Six particles with an exponential well in one dimension: the lowest level of each permutation symmetry

Six particles of equal mass move in the one-dimensional continuum at zero total momentum, with H = Σpᵢ²/2m + Σv(rᵢⱼ) over 15 pairs and v(r) = −4 exp(−r). Units are ħ = m = 1. Functions of their positions are sorted by Young diagrams, from the symmetric [6] to the antisymmetric [1,1,1,1,1,1]. Bound the bottom E of the spectrum for each diagram. Which orderings follow?

Bounds and ranges are rounded outwards (lower ends down, upper ends up). Gaps come from the printed numbers.

Pairs. At zero total momentum H is the sum over pairs of ap² + v with a = 2/6 (Hall–Post), so an even pair is above that operator's lowest even level, and an odd pair above its lowest odd one (0 if there is none). These are at least −2.495 and −0.993. On average, even pairs outnumber odd ones by the diagram's content, Σ(column − row).
Stars. H is also half the sum, over each choice of a central particle, of the others moving independently around it in ap² + v with a = 1/5 (Lévy-Leblond). They must fill its levels as if each column of the diagram were one kind of fermion. Let Fₙ be the sum of the lowest n, and F′ₙ the same for particles that must vanish at the centre, which see each odd level twice. A column of length n then contributes [(6 − n)Fₙ + nF′ₙ₋₁]/2. The lowest states are at or above −2.696, −1.325, −0.696, −0.286, −0.082 and −0.002.
diagram | content | even, odd pairs | pairs: E ≥ | star sum | stars: E ≥
[6] | 15 | 15, 0 | −37.43 | 15 F₁ | −40.44
[5,1] | 9 | 12, 3 | −32.92 | 2 F₂ + F′₁ + 10 F₁ | −36.33
[4,2] | 5 | 10, 5 | −29.92 | 4 F₂ + 2 F′₁ + 5 F₁ | −32.22
[4,1,1] | 3 | 9, 6 | −28.42 | 1.5 F₃ + 1.5 F′₂ + 7.5 F₁ | −31.28
[3,3] | 3 | 9, 6 | −28.42 | 6 F₂ + 3 F′₁ | −28.11
[3,2,1] | 0 | 7.5, 7.5 | −26.16 | 1.5 F₃ + 1.5 F′₂ + 2 F₂ + F′₁ + 2.5 F₁ | −27.16
[3,1,1,1] | −3 | 6, 9 | −23.91 | F₄ + 2 F′₃ + 5 F₁ | −24.36
[2,2,2] | −3 | 6, 9 | −23.91 | 3 F₃ + 3 F′₂ | −22.11
[2,2,1,1] | −5 | 5, 10 | −22.41 | F₄ + 2 F′₃ + 2 F₂ + F′₁ | −20.25
[2,1,1,1,1] | −9 | 3, 12 | −19.41 | 0.5 F₅ + 2.5 F′₄ + 2.5 F₁ | −17.34
[1,1,1,1,1,1] | −15 | 0, 15 | −14.90 | 3 F′₅ | −9.68
Stars beat pairs for [3,3], [2,2,2], [2,2,1,1], [2,1,1,1,1] and [1,1,1,1,1,1].

Upper bounds come from one determinant for each column, a product that has exactly that symmetry because the columns fill nested sets of oscillator orbitals, the lowest being exp(−r²/2s). With Q quanta, their internal kinetic energy is (Q + 2.5)/2s, and their potential energy is a sum of Talmi integrals Iₖ, the means of v in the densities r²ᵏ exp(−r²/2s). As v is concave in r², any tangent α + λr² lies above it, and that solvable problem bounds E from the same side (envelope theory). The gap to the best lower bound is relative to the size of the lower bound.
diagram | Q | ⟨V⟩ | s | E ≤ | envelope: E ≤ | gap
[6] | 0 | 15I₀ | 0.197 | −37.16 | −32.40 | 0.72%
[5,1] | 1 | 12I₀ + 3I₁ | 0.24 | −32.27 | −26.61 | 2.0%
[4,2] | 2 | (39/4)I₀ + (9/2)I₁ + (3/4)I₂ | 0.281 | −27.98 | −21.75 | 6.5%
[4,1,1] | 3 | (69/8)I₀ + (45/8)I₁ − (9/8)I₂ + (15/8)I₃ | 0.33 | −24.77 | −17.58 | 13%
[3,3] | 3 | (33/4)I₀ + (9/2)I₁ + (9/4)I₂ | 0.325 | −24.26 | −17.58 | 14%
[3,2,1] | 4 | (111/16)I₀ + (111/16)I₁ − (27/16)I₂ + (45/16)I₃ | 0.374 | −21.29 | −13.97 | 19%
[3,1,1,1] | 6 | (43/8)I₀ + (595/64)I₁ − (141/16)I₂ + (485/32)I₃ − (175/16)I₄ + (315/64)I₅ | 0.486 | −16.52 | −8.07 | 31%
[2,2,2] | 6 | (321/64)I₀ + (129/16)I₁ − (81/32)I₂ + (45/16)I₃ + (105/64)I₄ | 0.481 | −15.94 | −8.07 | 28%
[2,2,1,1] | 7 | (135/32)I₀ + (651/64)I₁ − 9I₂ + (465/32)I₃ − (315/32)I₄ + (315/64)I₅ | 0.544 | −13.93 | −5.67 | 31%
[2,1,1,1,1] | 10 | a sum up to I₇ | 0.779 | −8.93 | −0.31 | 49%
[1,1,1,1,1,1] | 15 | a sum up to I₉ | 1.45 | −3.12 | – | 68%

What follows. The bounds order 41 of the 55 pairs of diagrams, through chains of these steps: [6] is below [5,1]; [5,1] is below [4,2], [4,1,1] and [3,3]; [4,2] is below [3,2,1], [3,1,1,1] and [2,2,2]; [4,1,1] and [3,3] are below [3,1,1,1], [2,2,2], [2,2,1,1] and [2,1,1,1,1]; [3,2,1] is below [2,2,1,1] and [2,1,1,1,1]; [3,1,1,1], [2,2,2] and [2,2,1,1] are below [1,1,1,1,1,1]. The step from [6] to [5,1] costs between 4.24 and 5.16.